Free energy of the spin-½ Ising ferromagnet in a tilted field on the bilayer square lattice at T = 2

The infinite bilayer square lattice has sites A and B in each cell (x,y). The bonds are A–A(1,0), A–A(0,1), A–B, B–B(1,0), B–B(0,1) and their translates, where a bare letter means cell 0. Each site has Pauli matrices X, Y, Z, and H is the sum of −ZᵢZⱼ over bonds and −Xᵢ − 2 Zᵢ over sites. Bound f = −T ln tr e^(−H/T) per site.

Bounds are rounded outwards (lower ones down, upper ones up). Gaps and their scale Δ come from the printed numbers, and Δ is rounded up.

Cover the lattice with copies of a tile of N sites. The product of their Gibbs states gives Nf ≤ −T ln tr e^(−H_tile/T) + ⟨cut bonds⟩ (Gibbs–Bogoliubov). For a lower bound, put bonds related by H's symmetries in one class, and divide each coupling in the tile by the share of its class that the tiles keep. H is then the mean of that tiling's symmetric images, and as f is concave in H, Nf is at least the scaled tile's free energy.

The tile 1 = A, 2 = B has these levels.
on ↑↑, ↑↓, ↓↑, ↓↓, [−5, −1, −1, 0; −1, 1, 0, −1; −1, 0, 1, −1; 0, −1, −1, 3] gives −5.328, 0.546, 1, 3.783
With them unrounded, the trace is e^(2.6642) + e^(−0.273) + e^(−1/2) + e^(−1.89) ≈ 15.88, and the cut bonds add −2.816, so f ≤ −4.1730. It lacks a class of bond, and so gives no lower bound.

The tile 1 = A(0,−1), 2 = B(0,−1), 3 = A, 4 = B, repeated by (1,0) and (0,2), has these levels.
−12.497, −4.697, −2√5 (×2), −4.250, −0.133, 0 (×3), 2.292, 2.727, 4.177, 2√5 (×2), 5.523, 6.858
With them unrounded, the trace is e^(6.2486) + e^(2.35) + 2e^(2.236) + e^(2.12) + e^(0.07) + … ≈ 559.942, and the cut bonds add −5.12394, so f ≤ −4.4449. Scaling 1–3, 2–4 by 4 makes the trace e^(9.1432) + e^(3.46) + e^(3.44) + e^(2.10) + e^(2.07) + … ≈ 9444.6, so f ≥ −4.5766.

These are the bounds from the most compact tiles found, with times that leave out that search.
N | bonds kept | f ≥ | f ≤ | time
2 | 1 of 5 | – | −4.1730 | <0.01 s
4 | 4 of 10 | −4.5766 | −4.4449 | <0.01 s
6 | 7 of 15 | −4.5777 | −4.4833 | 0.02 s
8 | 12 of 20 | −4.5735 | −4.5441 | 0.09 s

Now order the sites by y, then x, then letter. Give each a shield, a few earlier sites, and let h be its bonds to earlier sites plus its field. By strong subadditivity, f is at least the mean over sites of ⟨h⟩ − T[S(site and shield) − S(shield)]. Each term alone is at least −T ln λmax(R), where R is e^(−h/T) traced over the site.
A has the earlier neighbours A(−1,0), A(0,−1), and R has eigenvalues 2.255, 3.386 (×2), 7.985. Its shield then grows by B(−1,0), A(1,−1).
B has the earlier neighbours A, B(−1,0), B(0,−1), and R has eigenvalues 2.521 (×4), 5.066 (×3), 12.88. Its shield then grows by B(1,−1).
So −ln(7.985 × 12.88) gives f ≥ −4.64. The Markov entropy decomposition instead minimizes that mean over density matrices that agree wherever their images under H's symmetries overlap, with shields grown to k sites. Its gap to the best tiling's f ≤ −4.5441 is given relative to Δ = 3.19, the most that the best lower bound lets f lie below −T ln 2.
k | unknown averages | f ≥ | gap/Δ | time
2 | 80 | −4.5735 | 0.92% | 0.1 s
3 | 153 | −4.5733 | 0.92% | 0.2 s
4 | 705 | −4.5733 | 0.92% | 4 s

These are some uncertified averages in the density matrices that attain those bounds, with a dash where none of them holds the sites.
average | k = 2 | k = 3 | k = 4
⟨ZZ⟩ on A, A(1,0) | 0.976 | 0.976 | 0.976
⟨ZZ⟩ on A, B | 0.976 | 0.976 | 0.976
⟨X⟩ on A | 0.143 | 0.143 | 0.143
⟨Z⟩ on A | 0.987 | 0.988 | 0.988
⟨ZZ⟩ on A, B(−1,0) | 0.979 | 0.976 | 0.976
⟨ZZ⟩ on A(−1,0), A(0,−1) | 0.979 | 0.979 | 0.976
⟨ZZ⟩ on A(0,−1), B(−1,0) | – | 0.976 | 0.977

For comparison, the high-temperature series −T ln 2 − (15/4)T⁻¹ − 10T⁻² − (311/8)T⁻³ is no bound. It is set beside the bounds on f here.
T | k = 3 ≥ | tiles ≤ | series
8 | −6.356 | −6.184 | −6.246
4 | −4.724 | −4.547 | −4.943
2 | −4.574 | −4.544 | −10.621
1 | −4.572 | −4.559 | −53.318
1/2 | −4.572 | −4.560 | −358.847